Lower bounds from smaller clusters, for charges (+1, −1, +2, −1, −2) of masses (10, 2, 1, 1, 1) in a plane

Five point charges move in a continuous plane, with H = Σ pᵢ²/2mᵢ + Σᵢ<ⱼ qᵢqⱼ/rᵢⱼ and ħ = 1. Particles 1 to 5 have charges +1, −1, +2, −1, −2 and masses 10, 2, 1, 1, 1. E is the bottom of the spectrum, at zero total momentum. Labels such as 12 name groups of particles. Bound E by splitting H.

Bounds are rounded outwards (lower ones down, upper ones up). Gaps, and percentages of them, come from the printed numbers.

If H is split into pieces, E is at least the sum of their ground energies. An attraction −g/r with kinetic energy νk²/2, where the momentum k is conjugate to the separation, has the ground energy −2g²/ν. An isolated pair has ν = 1/mᵢ + 1/mⱼ:
attracting pairs | g | ν | energy alone
12 | 1 | 0.6 | −10/3
14 | 1 | 1.1 | −20/11
15 | 2 | 1.1 | −80/11
23 | 2 | 1.5 | −16/3
34 | 2 | 2 | −4
35 | 4 | 2 | −16

Drop the repulsions (13, 24, 25, 45) and divide each particle's kinetic energy equally among its attractions. Rounded down, the pairs get ν₁₂ = 0.2833; ν₁₄ = ν₁₅ = 8/15; ν₂₃ = 7/12; ν₃₄ = ν₃₅ = 5/6, so E ≥ −2[1/0.2833 + 1/(8/15) + 4/(8/15) + 4/(7/12) + 4/(5/6) + 16/(5/6)] ≥ −87.524. Better, particle 1 gives 0.48 to 12 and 0.52 to 15; 2 gives 0.48 to 12 and 0.52 to 23; 3 gives 0.32 to 23 and 0.68 to 35; 4 gives 0.33 to 14 and 0.67 to 34; 5 gives 0.53 to 15 and 0.47 to 35. Then ν₁₂ = 0.288; ν₁₄ = 0.33; ν₁₅ = 0.582; ν₂₃ = 0.58; ν₃₄ = 0.67; ν₃₅ = 1.15, and E ≥ −2[1/0.288 + 1/0.33 + 4/0.582 + 4/0.58 + 4/0.67 + 16/1.15] ≥ −80.311.

At zero total momentum p₁ can be eliminated, and any combination Σcₙpₙ with cⱼ − cᵢ = 1 (and c₁ = 0) is conjugate to the separation of i and j. A semidefinite program picks
k₁₂ = p₂ + 0.339p₃ + 0.209p₄ + 0.212p₅, ν₁₂ = 0.362
k₁₄ = 0.106p₂ + 0.184p₃ + p₄ + 0.115p₅, ν₁₄ = 0.509
k₁₅ = 0.211p₂ + 0.464p₃ + 0.226p₄ + p₅, ν₁₅ = 0.726
k₂₃ = −0.45p₂ + 0.55p₃ + 0.105p₄ + 0.173p₅, ν₂₃ = 0.878
k₃₄ = −0.055p₂ − 0.327p₃ + 0.673p₄ − 0.1p₅, ν₃₄ = 1.121
k₃₅ = −0.105p₂ − 0.558p₃ − 0.112p₄ + 0.442p₅, ν₃₅ = 1.599
To three decimals, Σνk² is 0.599p₂² + 1.098p₃² + 1.099p₄² + 1.099p₅² + 0.201p₂·p₃ + 0.2p₂·p₄ + 0.199p₂·p₅ + 0.199p₃·p₄ + 0.199p₃·p₅ + 0.2p₄·p₅, and twice the kinetic energy is 0.6p₂² + 1.1p₃² + 1.1p₄² + 1.1p₅² + 0.2p₂·p₃ + 0.2p₂·p₄ + 0.2p₂·p₅ + 0.2p₃·p₄ + 0.2p₃·p₅ + 0.2p₄·p₅. Unrounded, the latter minus the former is positive semidefinite. So E ≥ −2[1/0.362 + 1/0.509 + 4/0.726 + 4/0.878 + 4/1.121 + 16/1.599] ≥ −56.735.

A triple can also keep part of a repulsion. Each takes a positive part of the kinetic form, which fixes its three ν (rounded here, with their shares of the isolated values; the rest of each is spent in triples that lack that pair). Its energy is at least inf (hφ)/φ for its Hamiltonian h and any φ > 0 (Barta). Here log φ is a polynomial of 255 terms in compactified distances, and Bernstein expansions verify the infimum. With optimized shares:
124: potential −0.61/r₁₂ − 0.87/r₁₄ + 0.89/r₂₄, with ν₁₂ = 0.2668 (44%), ν₁₄ = 0.5201 (47%), ν₂₄ = 0.3373 (22%). Its pair 14 alone would have −2.911, and the triple is above −2.9593.
125: potential −0.21/r₁₂ − 0.2/r₁₅ + 0.26/r₂₅, with ν₁₂ = 0.09085 (15%), ν₁₅ = 0.08424 (7.7%), ν₂₅ = 0.03368 (2.2%). Its pair 12 alone would have −0.9708, and the triple is above −0.9892.
145: potential −0.13/r₁₄ − 0.1/r₁₅ + 0.14/r₄₅, with ν₁₄ = 0.07484 (6.8%), ν₁₅ = 0.04630 (4.2%), ν₄₅ = 0.03736 (1.9%). Its pair 14 alone would have −0.4516, and the triple is above −0.4602.
123: potential −0.18/r₁₂ − 0.24/r₂₃ + 0.18/r₁₃, with ν₁₂ = 0.1049 (17%), ν₂₃ = 0.1608 (11%), ν₁₃ = 0.0160 (1.5%). Its pair 23 alone would have −0.7164, and the triple is above −0.9328.
234: potential −0.08/r₂₃ − 0.12/r₃₄ + 0.11/r₂₄, with ν₂₃ = 0.04666 (3.1%), ν₃₄ = 0.09028 (4.5%), ν₂₄ = 0.02187 (1.5%). Its pair 34 alone would have −0.3190, and the triple is above −0.3451, by a smaller φ of 107 terms.
235: potential −1.68/r₂₃ − 1.2/r₃₅ + 1.74/r₂₅, with ν₂₃ = 0.9562 (64%), ν₃₅ = 0.5676 (28%), ν₂₅ = 0.1684 (11%). Its pair 23 alone would have −5.903, and the triple is above −5.9909.
345: potential −1.88/r₃₄ − 1.16/r₃₅ + 1.86/r₄₅, with ν₃₄ = 1.3148 (66%), ν₃₅ = 0.5466 (27%), ν₄₅ = 0.4024 (20%). Its pair 34 alone would have −5.376, and the triple is above −5.4755.
135: potential −1.7/r₁₅ − 1.64/r₃₅ + 1.82/r₁₃, with ν₁₅ = 0.8695 (79%), ν₃₅ = 0.8438 (42%), ν₁₃ = 0.1038 (9.4%). Its pair 15 alone would have −6.647, and the triple is above −7.7055.
No attraction goes to 134. So E ≥ −2.9593 − 0.9892 − 0.4602 − 0.9328 − 0.3451 − 5.9909 − 5.4755 − 7.7055 ≥ −24.859.

From above, 300 correlated Gaussians give E ≤ −19.996, in ball arithmetic. Relative to that energy:
pieces | E ≥ | gap | seconds
pairs, equal shares | −87.524 | 338% | –
pairs, tuned shares | −80.311 | 302% | –
pairs, mixed momenta | −56.735 | 184% | 0.05
triples | −24.859 | 24% | 510
Thus −24.859 ≤ E ≤ −19.996, from the row for triples. Triples close 87% of the gap that pairs leave.

The rest is uncertified. The triples' own trial energies add up to −24.518, so up to about 7.0% of their gap comes from bounding them, and the rest from the splitting. With the repulsions dropped, the best triples would give about −54.0. In the Gaussian state the repulsion is 5.98 (13), 1.13 (24), 5.38 (25) and 2.34 (45), or 40% of the pairs' gap of 36.739. Each triple's mean in that state exceeds its bound. The last column is the loss, relative to |E|, of the best splitting without that triple and its copies.
triple | mean | excess, over all copies | loss without it
124 | −2.2405 | 0.7188 | 2.7%
125 | −0.7294 | 0.2598 | under 0.5%
145 | −0.2734 | 0.1868 | under 0.5%
123 | −0.7022 | 0.2306 | under 0.5%
234 | −0.1733 | 0.1718 | under 0.5%
235 | −4.6803 | 1.3106 | 20%
345 | −4.6192 | 0.8563 | 16%
135 | −6.5780 | 1.1275 | 26%

The relaxations' optimal ⟨1/r⟩, beside the Gaussian state's:
pairs | coupling | pairs' optimum | triples' optimum | Gaussians
12 | −1 | 11.0 | 6.1 | 5.58
13 | +2 | dropped | 2.6 | 2.99
14 | −1 | 7.86 | 3.9 | 1.44
15 | −2 | 11.0 | 6.1 | 4.36
23 | −2 | 9.11 | 4.9 | 3.41
24 | +1 | dropped | 1.5 | 1.13
25 | +2 | dropped | 2.1 | 2.69
34 | −2 | 7.14 | 3.6 | 1.36
35 | −4 | 10.0 | 6.0 | 7.39
45 | +2 | dropped | 1.5 | 1.17